The magnetization curve of the spin-1 Heisenberg distorted diamond chain

Each cell n ∈ ℤ has spins aₙ, bₙ and cₙ of length 1 (ħ = 1), and

H = H₀ − h Sᶻ_total, with H₀ = Σₙ [aₙ·bₙ + cₙ·aₙ₊₁ + 0.25 bₙ·cₙ + 2 (aₙ·cₙ + bₙ·aₙ₊₁)].

Bound M, the ground state's Sᶻ per cell, for h ≥ 0.

Bounds on energies, M and h are rounded outwards (lower ones down, upper ones up). Widths come from the printed bounds.

Let e(h) be the ground-state energy per cell. At h = 3.75, the translates of

K = a₁·b₁ + c₁·a₂ + 0.25 b₁·c₁ + 2 a₁·c₁ + 2 b₁·a₂ − 1.875 aᶻ₁ − 1.875 aᶻ₂ − 3.75 bᶻ₁ − 3.75 cᶻ₁

add up to H. The lowest sectors of K begin at −11.2731 for total Sᶻ = 0 (19 states), −11.250 for 1 (16), −10.395 for 2 (10) and −8.331 for 3 (4). So e(3.75) ≥ −11.274.

Below, L ≤ e comes in the same way from clusters of up to seven spins, with optimized weights. These are separate certificates, which are not printed, and L(3.75) = −11.077 improves on the bound from K. A matrix-product state with ⟨H₀⟩ ≤ ε and magnetization m (both rounded safely) gives e ≤ U = ε − hm, rounded up. Reversing all spins shows that M ≥ 0 for h > 0. A ground state at h is a trial state at h′, so (h′ − h)M ≤ U(h) − L(h′), and the best h′ on each side gives the last column. A cluster certificate proves M = 3 for h > 9.001.

h | ε | m | U | L | proved M
0 | −7.2799 | 1 | −7.2799 | −7.405 | within ±1.02
0.75 | −7.2799 | 1 | −8.0299 | −8.097 | 0.83 to 1.02
1.5 | −7.2799 | 1 | −8.7799 | −8.827 | 0.91 to 1.03
2.25 | −7.2799 | 1 | −9.5299 | −9.568 | 0.955 to 1.032
3 | −7.2799 | 1 | −10.2799 | −10.317 | 0.970 to 1.063
3.75 | −7.2799 | 1 | −11.0299 | −11.077 | 0.97 to 1.20
4.5 | −6.5904 | 1.1576 | −11.7996 | −11.924 | 0.99 to 1.47
5.25 | −5.1887 | 1.4459 | −12.7796 | −12.899 | 1.14 to 1.73
6 | −3.6526 | 1.719 | −13.9666 | −14.07 | 1.42 to 2.00
6.75 | −1.862 | 2 | −15.362 | −15.466 | 1.72 to 2.24
7.5 | −0.1145 | 2.2432 | −16.9385 | −17.038 | 1.96 to 2.47
8.25 | 2.1118 | 2.5258 | −18.726 | −18.784 | 2.25 to 2.70
9 | 6.24999 | 2.99999 | −20.74992 | −20.75001 | 2.62 to 3
9.75 | 6.25 | 3 | −23 | −23 | 3

The trial energy −7.2799 − h exceeds L(0) by at most 0.126 and L(3.75) by at most 0.0471, so 1 − 0.126/h ≤ M ≤ 1 + 0.0471/(3.75 − h) in between. For 0.9375 ≤ h ≤ 2.8125, this keeps M within 0.86 to 1.06, where 1 is 1/3 of saturation. The trial state at h = 0 has, averaged over n, ⟨aᶻₙ⟩ = −0.719, ⟨bᶻₙ⟩ = 0.859, ⟨cᶻₙ⟩ = 0.859, ⟨aₙ·bₙ⟩ = −0.998, ⟨cₙ·aₙ₊₁⟩ = −0.998, ⟨bₙ·cₙ⟩ = 0.947, ⟨aₙ·cₙ⟩ = −1.380 and ⟨bₙ·aₙ₊₁⟩ = −1.380.

At h = 2.25, the rows 0.75 and 3.75 give (−8.097 + 9.5299)/1.5 ≤ M ≤ (−9.5299 + 11.077)/1.5. That interval depends on the cluster (a run of sites in the order a₁, b₁, c₁, a₂, …) as follows.

best of up to three clusters of each length, by the sum of both L | L(0.75) | L(3.75) | M(2.25) | width, as a part of saturation | time
a₁…a₂ | −9.228 | −11.274 | 0.20 to 1.17 | 32% | 0.03 s
b₁…c₂ | −8.186 | −11.665 | 0.89 to 1.43 | 18% | 0.05 s
a₁…c₂ | −8.155 | −11.166 | 0.91 to 1.10 | 6.3% | 0.3 s
first table (up to 7 spins) | −8.097 | −11.077 | 0.955 to 1.032 | 2.6% | 0.5 s

The rounded table can't prove an exactly flat plateau, but it limits how wide one can be. A state of magnetization M has ⟨H₀⟩ ≥ L + hM for every row of the first table. To be a ground state it must lie at or below every trial energy, which is possible only between the fields listed here for chosen values of M.

M | ⟨H₀⟩ ≥ | lowest h | highest h
0 | −7.405 | 0 | (−7.2799 + 7.405)/1 ≤ 0.13
1 | −7.317 | 0 | (−6.5904 + 7.317)/(1.1576 − 1) ≤ 4.62
2 | −1.966 | (−1.966 + 3.6526)/(2 − 1.719) ≥ 6.00 | (−0.1145 + 1.966)/(2.2432 − 2) ≤ 7.62